Density-matrix bounds for cyclopropenethione (C₃H₂S) as the C1–S bond stretches, (10e, 9o)

The model geometry is planar C2v, with these bond lengths in Å: C1–S 1.62; C1–C2, C1–C3 1.43; C2–C3 1.33; C2–H1, C3–H2 1.09. Angle: H1–C2–C1 151°. From there C1–S is set to r = 1.4, 1.62, 1.9, 2.3, 2.8 and 3.2 Å, the pieces moving rigidly. At each point H is the Coulomb Hamiltonian of 10 electrons in the 9 natural orbitals of a ¹A₁ CASSCF/cc-pVDZ solution, with 13 inner orbitals (7 a₁, 1 b₁, 5 b₂) kept full. This finite model is defined by its integrals in double precision, and its lower bounds say nothing about the continuum.

Orbitals at 1.62 Å (C2v labels; main atomic weights):
1 (a₁): mainly s; S 3s 84%, C1 2p 11%
2 (a₁): σ(C2–C3); C2/C3 2p 74%, C2/C3 2s 14%
3 (a₁): σ(C1–S); S 3p 49%, C1 2p 21%
4 (b₁): π(C–S, C–C); C1 2p 40%, S 3p 32%
5 (b₁): π(C2–C3); C2/C3 2p 58%, S 3p 40%
6 (b₁): π*(C–S, C–C); C1 2p 55%, S 3p 28%
7 (a₂): π*(C2–C3); C2/C3 2p 99%
8 (a₁): σ*(C1–S); S 3p 46%, C1 2s 22%
9 (b₂): σ*(C2–C3); C2/C3 2p 58%, C2/C3 2s 35%

E(r) is H's lowest singlet eigenvalue, in millihartree (mEh) from −512.203 hartree. The correlation energy will mean its depth below the restricted Hartree–Fock solution of H that is reached from Φ, the closed-shell determinant of these orbitals with most weight in that state. How do the lower bounds hold up along this path, and do MP2 or coupled cluster fall below them?

Energy bounds are rounded outwards (lower ones down, upper ones up), and MP2, CCSD and CCSD(T) energies towards E. The bounds' gaps, and the percentages that follow, come from the printed numbers.

⟨H⟩ is linear in the one- and two-electron density matrices (the moments), so its minimum under conditions that every state obeys is a lower bound, here certified in interval arithmetic. The minimizing moments are called the optimum. With annihilators a, occupations n = a†a and their total N, ⟨B†B⟩ ≥ 0 for any linear combination B of monomials aa (D), a†a† (Q) or a†a (G). For aaa (T1) or a†aa (T2), the three-electron terms cancel in ⟨B†B + BB†⟩ ≥ 0. The moments are spin-invariant, and obey the sum rules ⟨X(N − 10)⟩ = ⟨XS_z⟩ = 0 for X = 1 or a†a.

Full CI gives the trial state Ψ (¹A₁), which is numerically exact, so the gaps below are the lower bounds' own slack.
r | natural occupations | weight of Φ | correlation energy | E ≤
1.4 Å | 2.00 1.98 1.98 1.96 1.94 0.06 0.04 0.02 0.02 | 0.93 | 93.1 | −34.357
1.62 Å | 2.00 1.98 1.97 1.96 1.94 0.05 0.05 0.03 0.02 | 0.93 | 98.1 | −99.736
1.9 Å | 2.00 1.98 1.95 1.95 1.94 0.07 0.05 0.05 0.02 | 0.91 | 102 | −72.493
2.3 Å | 1.99 1.98 1.96 1.95 1.92 0.08 0.06 0.04 0.02 | 0.90 | 93.5 | −3.288
2.8 Å | 1.99 1.98 1.95 1.95 1.94 0.08 0.05 0.04 0.02 | 0.91 | 78.9 | 49.307
3.2 Å | 1.99 1.98 1.96 1.96 1.71 0.30 0.04 0.04 0.02 | 0.81 | 80.7 | 62.793

Lower bounds, with each gap as a share of the correlation energy:
r | DQ | DQG | DQG+T1 | DQG+T1+T2
1.4 Å | −597 (604%) | −43.02 (9.3%) | −37.02 (2.9%) | −34.578 (0.24%)
1.62 Å | −768 (681%) | −111.52 (12%) | −103.59 (3.9%) | −100.098 (0.37%)
1.9 Å | −874 (786%) | −88.40 (16%) | −78.20 (5.6%) | −73.126 (0.62%)
2.3 Å | −883 (941%) | −25.4 (24%) | −11.66 (9.0%) | −4.205 (0.98%)
2.8 Å | −877 (1174%) | 27.8 (27%) | 42.49 (8.6%) | 48.731 (0.73%)
3.2 Å | −838 (1116%) | 49.09 (17%) | 59.15 (4.5%) | 62.424 (0.46%)
mean seconds | 0.4 | 0.5 | 1.3 | 8.7

Next is the DQG optimum, uncertified. An eigenvalue is the least value of a condition's mean square over B with coefficients of norm 1 (– if above −10⁻⁵). At 2.8 Å and 3.2 Å another singlet is so close that the optimum may resemble a mixture of states.
r | DQG gap | largest difference from Ψ's occupations | T1 eigenvalue | T2 eigenvalue | gap closed by T1
1.4 Å | 8.663 | 0.010 | −0.012 | −0.024 | 69%
1.62 Å | 11.784 | 0.013 | −0.016 | −0.031 | 67%
1.9 Å | 15.907 | 0.022 | −0.019 | −0.033 | 64%
2.3 Å | 22.112 | 0.036 | −0.024 | −0.037 | 62%
2.8 Å | 21.507 | 0.063 | −0.029 | −0.042 | 68%
3.2 Å | 13.703 | 0.037 | −0.024 | −0.036 | 73%

At 1.62 Å, Ψ has the leading weights |222220000⟩ 0.926, |222200200⟩ 0.010, |222110200⟩ 0.0079 (digits are occupations of that point's natural orbitals, in order). The DQG optimum violates T2, for example on orbitals 4 [π(C–S, C–C)], 5 [π(C2–C3)], 6 [π*(C–S, C–C)] and 7 [π*(C2–C3)]. Take B₁ = a†₅↓a₇↑a₆↑, B₂ = a†₆↓a₇↑a₅↑ and B₃ = a†₇↓a₆↑a₄↑, with {B₂†, B₃} = 0 (braces are anticommutators).
rounded mean of | Ψ | DQG
{B₁†, B₁} = (1−n₅↓)n₆↑n₇↑ + n₅↓(1−n₆↑)(1−n₇↑) = n₅↓ − n₅↓n₆↑ − n₅↓n₇↑ + n₆↑n₇↑ | 0.942 | 0.965
{B₂†, B₂} = n₅↑(1−n₆↓)n₇↑ + (1−n₅↑)n₆↓(1−n₇↑) | 0.015 | 0.007
{B₃†, B₃} = n₄↑n₆↑(1−n₇↓) + (1−n₄↑)(1−n₆↑)n₇↓ | 0.018 | 0.004
{B₁†, B₂} = −[n₇↑ + (1−n₇↑)]a†₆↑a†₆↓a₅↓a₅↑ = −a†₆↑a†₆↓a₅↓a₅↑ | 0.068 | 0.092
{B₁†, B₃} = [n₆↑ + (1−n₆↑)]a†₇↑a†₇↓a₅↓a₄↑ = a†₇↑a†₇↓a₅↓a₄↑ | −0.063 | −0.077
For B = B₁ − 4B₂ + 4B₃, the last column gives ⟨B†B + BB†⟩ = 0.965 + 16×0.007 + 16×0.004 − 8×0.092 − 8×0.077 = −0.211, against 0.422 in Ψ. Alone, this 3×3 block gives E ≥ −111.27, closing 2.1% of the gap.

That optimum also violates T1, for example on orbitals 4 [π(C–S, C–C)], 5 [π(C2–C3)], 6 [π*(C–S, C–C)] and 7 [π*(C2–C3)]. Take B₁ = a₇↓a₇↑a₆↑ and B₂ = a₆↑a₅↑a₄↓.
rounded mean of | Ψ | DQG
{B₁†, B₁} = n₆↑n₇↑n₇↓ + (1−n₆↑)(1−n₇↑)(1−n₇↓) = 1 − n₆↑ − n₇↑ − n₇↓ + n₆↑n₇↑ + n₆↑n₇↓ + n₇↑n₇↓ | 0.943 | 0.965
{B₂†, B₂} = n₄↓n₅↑n₆↑ + (1−n₄↓)(1−n₅↑)(1−n₆↑) | 0.013 | 0.002
{B₁†, B₂} = [n₆↑ + (1−n₆↑)]a†₇↑a†₇↓a₅↑a₄↓ = a†₇↑a†₇↓a₅↑a₄↓ | 0.063 | 0.077
In the last column the cross term's size exceeds the Cauchy–Schwarz limit √(0.965×0.002) = 0.044. For B = B₁ − 9B₂, ⟨B†B + BB†⟩ = 0.965 + 81×0.002 − 18×0.077 = −0.259, against 0.862 in Ψ. Alone, this 2×2 block gives E ≥ −111.39, closing 1.1% of the gap.

At 2.3 Å, where the DQG gap is largest in mEh, Ψ has the leading weights |222220000⟩ 0.902, |222111100⟩ 0.023, |222202000⟩ 0.016. The DQG optimum violates T1, for example on orbitals 3 [π(C2–C3)], 4 [π(C–S, C–C)], 7 [π*(C–S, C–C)] and 8 [π*(C2–C3)]. Take B₁ = a₈↑a₇↓a₄↑ and B₂ = a₈↑a₇↓a₃↑.
rounded mean of | Ψ | DQG
{B₁†, B₁} = n₄↑n₇↓n₈↑ + (1−n₄↑)(1−n₇↓)(1−n₈↑) = 1 − n₄↑ − n₇↓ − n₈↑ + n₄↑n₇↓ + n₄↑n₈↑ + n₇↓n₈↑ | 0.012 | 0.008
{B₂†, B₂} = n₃↑n₇↓n₈↑ + (1−n₃↑)(1−n₇↓)(1−n₈↑) | 0.006 | 0.008
{B₁†, B₂} = [n₇↓n₈↑ − (1−n₇↓)(1−n₈↑)]a†₄↑a₃↑ = −(1 − n₇↓ − n₈↑)a†₄↑a₃↑ | 0.007 | 0.014
In the last column the cross term's size exceeds the Cauchy–Schwarz limit √(0.008×0.008) = 0.008. For B = B₁ − B₂, ⟨B†B + BB†⟩ = 0.008 + 0.008 − 2×0.014 = −0.012, against 0.004 in Ψ. Alone, this 2×2 block gives E ≥ −25.1, closing 1.4% of the gap.

That optimum also violates T2, for example on orbitals 3 [π(C2–C3)], 4 [π(C–S, C–C)] and 7 [π*(C–S, C–C)]. Take B₁ = a†₇↓a₇↑a₃↑ and B₂ = a†₇↓a₇↑a₄↑.
rounded mean of | Ψ | DQG
{B₁†, B₁} = n₃↑n₇↑(1−n₇↓) + (1−n₃↑)(1−n₇↑)n₇↓ = n₇↓ + n₃↑n₇↑ − n₃↑n₇↓ − n₇↑n₇↓ | 0.012 | 0.003
{B₂†, B₂} = n₄↑n₇↑(1−n₇↓) + (1−n₄↑)(1−n₇↑)n₇↓ | 0.007 | 0.002
{B₁†, B₂} = [n₇↑(1−n₇↓) − (1−n₇↑)n₇↓]a†₃↑a₄↑ = (n₇↑ − n₇↓)a†₃↑a₄↑ | −0.006 | −0.009
In the last column the cross term's size exceeds the Cauchy–Schwarz limit √(0.003×0.002) = 0.002. For B = B₁ + B₂, ⟨B†B + BB†⟩ = 0.003 + 0.002 − 2×0.009 = −0.013, against 0.007 in Ψ. Alone, this 2×2 block gives E ≥ −25.1, closing 1.4% of the gap.

At 3.2 Å, Ψ has the leading weights |222220000⟩ 0.808, |222202000⟩ 0.136, |220220200⟩ 0.015. The DQG optimum violates T1, for example on orbitals 4 [π(C–C)], 5 [S 3pπ] and 8 [π*(C2–C3)]. For B = a₈↑a₅↑a₄↑, {B†, B} = n₄↑n₅↑n₈↑ + (1−n₄↑)(1−n₅↑)(1−n₈↑) = 1 − n₄↑ − n₅↑ − n₈↑ + n₄↑n₅↑ + n₄↑n₈↑ + n₅↑n₈↑ has the mean 0.001 in Ψ, but −0.007 in that optimum. Alone, this inequality, the better of two tried, gives E ≥ 49.15, closing 0.4% of the gap.

MP2, CCSD (iterated from the CISD amplitudes) and CCSD(T) are floating-point values for the same H, on the restricted Hartree–Fock solution that Φ relaxes to.
r | HOMO–LUMO gap (hartree) | MP2 | CCSD | CCSD(T)
1.4 Å | 0.60 | −13.5 | −33.51 | −34.05
1.62 Å | 0.54 | −77.3 | −98.31 | −99.31
1.9 Å | 0.48 | −45.8 | −70.0 | −71.77
2.3 Å | 0.46 | 26.0 | −0.9 | −2.29
2.8 Å | 0.38 | 73.3 | 50.53 | 49.79
3.2 Å | 0.36 | 90.3 | 63.86 | 63.29
All the values shown lie above the upper bounds, and so above E.

One point's lower bound and another's upper bound enclose E(3.2 Å) − E(1.62 Å), which the trial energies put at 162.529.
conditions | at least | at most | width over that
DQG | 49.09 − (−99.736) = 148.826 | 62.793 − (−111.52) = 174.313 | 16%
DQG+T1 | 59.15 − (−99.736) = 158.886 | 62.793 − (−103.59) = 166.383 | 4.6%
DQG+T1+T2 | 62.424 − (−99.736) = 162.16 | 62.793 − (−100.098) = 162.891 | 0.45%
DQG proves that 1.62 Å is the lowest of these points in this orbital space, whereas DQ cannot rule out 1.4 Å, 1.9 Å, 2.3 Å, 2.8 Å or 3.2 Å.